Partition function of an Ising spin glass on a 2×6 grid with both diagonals

Spins σ = ±1 on sites a to l have H = −ΣJσσ′ over 26 bonds.
J = 1: ag, bg, cd, ch, cj, di, dk, ef, kl
J = −1: ab, ah, bc, bh, bi, ci, de, dj, ej, ek, el, fk, fl, gh, hi, ij, jk
Bound ln Z at kT = 2.

Bounds are rounded outwards (lower ones down, upper ones up), and the gaps between them come from the printed numbers.

As a trial state, keep only the tree ag, bh, ch, ci, dj, dk, ef, fk, fl, gh, ij. Correlations multiply along it, with t = tanh(1/2) = 0.4621, so the other bonds' J⟨σσ⟩ are: ab via gh, −t³; ah via g, t²; bc via h, t²; bg via h, t²; bi via hc, −t³; cd via ij, −t³; cj via i, t²; de via kf, t³; di via j, t²; ej via fkd, −t⁴; ek via f, t²; el via f, t²; hi via c, t²; jk via d, t²; kl via f, t². Gibbs–Bogoliubov adds (10t² − 2t³ − t⁴)/T to 12 ln 2 + 11 ln cosh(1/2), so ln Z ≥ 10.585. Retuning the tree's correlations gives 11.363, with fk moving most, to −0.91.

If a random tree contains each bond with probability ρ, then H is the mean of tree models with couplings J/ρ, and convexity bounds ln Z from above. With the three trees
ag, bg, ch, de, ek, fk, fl, gh, hi, ij, jk
ab, bg, bh, bi, ch, di, dj, ef, ej, el, kl
ab, ag, ah, bc, cd, ci, cj, dk, ef, fk, fl
equally likely, ln Z ≤ 12 ln 2 + (14/3) ln cosh(3/4) + (19/3) ln cosh(3/2) ≤ 14.941. Over all 331,776 spanning trees, ρ is the effective resistance: 1/3 on bh, ci, dj, ek; 5/12 on bc, bi, cd, ch, cj, de, di, dk, ej, hi, ij, jk; 11/24 on ab, ah, bg, ef, el, fk, gh, kl; 1/2 on ag, fl. That gives 14.712.

Any n sites can hold Σρ ≤ n − 1, and within that limit the best ρ evens out |J|/ρ. The densest part is the whole graph, with Σ|J| = 26 for eleven tree bonds. So ln Z ≤ 12 ln 2 + 11 ln cosh(13/11) ≤ 14.683, whatever the signs.

Splitting Z by the relative signs of some spins merges them into one, which feels the sum of their fields. Each line bounds one branch's ln Z with its own best ρ, after any constant ΣJσσ′/T among the merged spins.
c = i: field −2b + 2d; −1/2 + 11 ln 2 + 5 ln cosh(11/10) + 5 ln cosh(1) ≤ 11.8533
c = −i: field 2h + 2j; 1/2 + 11 ln 2 + 5 ln cosh(11/10) + 5 ln cosh(1) ≤ 12.8533
c = i = h: field −a − 3b + 2d − g; −1/2 + 10 ln 2 + ln cosh(3/2) + 2 ln cosh(5/4) + 5 ln cosh(11/10) + ln cosh(1) ≤ 11.5519
c = i = −h: field a − b + 2d + g; −1/2 + 10 ln 2 + 5 ln cosh(11/10) + 4 ln cosh(1) ≤ 10.7263
c = −i = h: field −a − b − g + 2j; 3/2 + 10 ln 2 + 5 ln cosh(11/10) + 4 ln cosh(1) ≤ 12.7263
c = −i = −h: field a + b + g + 2j; −1/2 + 10 ln 2 + 5 ln cosh(11/10) + 4 ln cosh(1) ≤ 10.7263
c = i = h = b: field −2a + 2d; −2 + 9 ln 2 + 5 ln cosh(11/10) + 2 ln cosh(1) + ln cosh(1/2) ≤ 7.786
c = i = h = −b: field 2d − 2g; 1 + 9 ln 2 + 5 ln cosh(11/10) + 2 ln cosh(1) + ln cosh(1/2) ≤ 10.786
c = i = −h = b: field 2d + 2g; −1 + 9 ln 2 + 5 ln cosh(11/10) + 2 ln cosh(1) + ln cosh(1/2) ≤ 8.786
c = i = −h = −b: field 2a + 2d; 9 ln 2 + 5 ln cosh(11/10) + 2 ln cosh(1) + ln cosh(1/2) ≤ 9.786
c = −i = h = b: field −2a + 2j; 1 + 9 ln 2 + 5 ln cosh(11/10) + 2 ln cosh(1) + ln cosh(1/2) ≤ 10.786
c = −i = h = −b: field −2g + 2j; 2 + 9 ln 2 + 5 ln cosh(11/10) + 2 ln cosh(1) + ln cosh(1/2) ≤ 11.786
c = −i = −h = b: field 2g + 2j; 9 ln 2 + 5 ln cosh(11/10) + 2 ln cosh(1) + ln cosh(1/2) ≤ 9.786
c = −i = −h = −b: field 2a + 2j; −1 + 9 ln 2 + 5 ln cosh(11/10) + 2 ln cosh(1) + ln cosh(1/2) ≤ 8.786
The table sums Z over these branches and those of further splits, giving each its own retuned tree for the lower bound. The spins are picked greedily for the upper bound, in an untimed search. Gaps are relative to ln Z − 12 ln 2, which by enumeration is 3.362.
spins merged | ln Z ≥ | ln Z ≤ | gap | time
ci | 11.143 | 13.167 | 60% | 0.1 s
cih | 11.459 | 13.184 | 51% | 0.2 s
cihb | 11.546 | 12.540 | 30% | 0.3 s
cihba | 11.554 | 12.540 | 29% | 0.6 s
cihbag | 11.567 | 12.540 | 29% | 1 s
cihbagj | 11.555 | 12.559 | 30% | 2 s
cihbagje | 11.639 | 11.832 | 5.7% | 3 s

Of 20 rings of 3 bonds, abg, abh, bci, bhi, cdi, cdj, dej and ejk are frustrated; of 31 rings of 4 bonds, 16 are frustrated. Enumeration gives the levels −18 (×2), −16 (×8), −14 (×20), −12 (×48), … and ln Z = 11.680. Bethe's choice ρ = 1 gives 11.441, which the bounds already show to be too low. At other temperatures, without branching, ln Z is bounded as follows.
T | tree ≥ | exact | reweighted ≤
8 | 8.42 | 8.53 | 8.80
4 | 8.88 | 9.17 | 10.14
1 | 19.17 | 19.28 | 26.80
1/2 | 36.76 | 36.77 | 52.70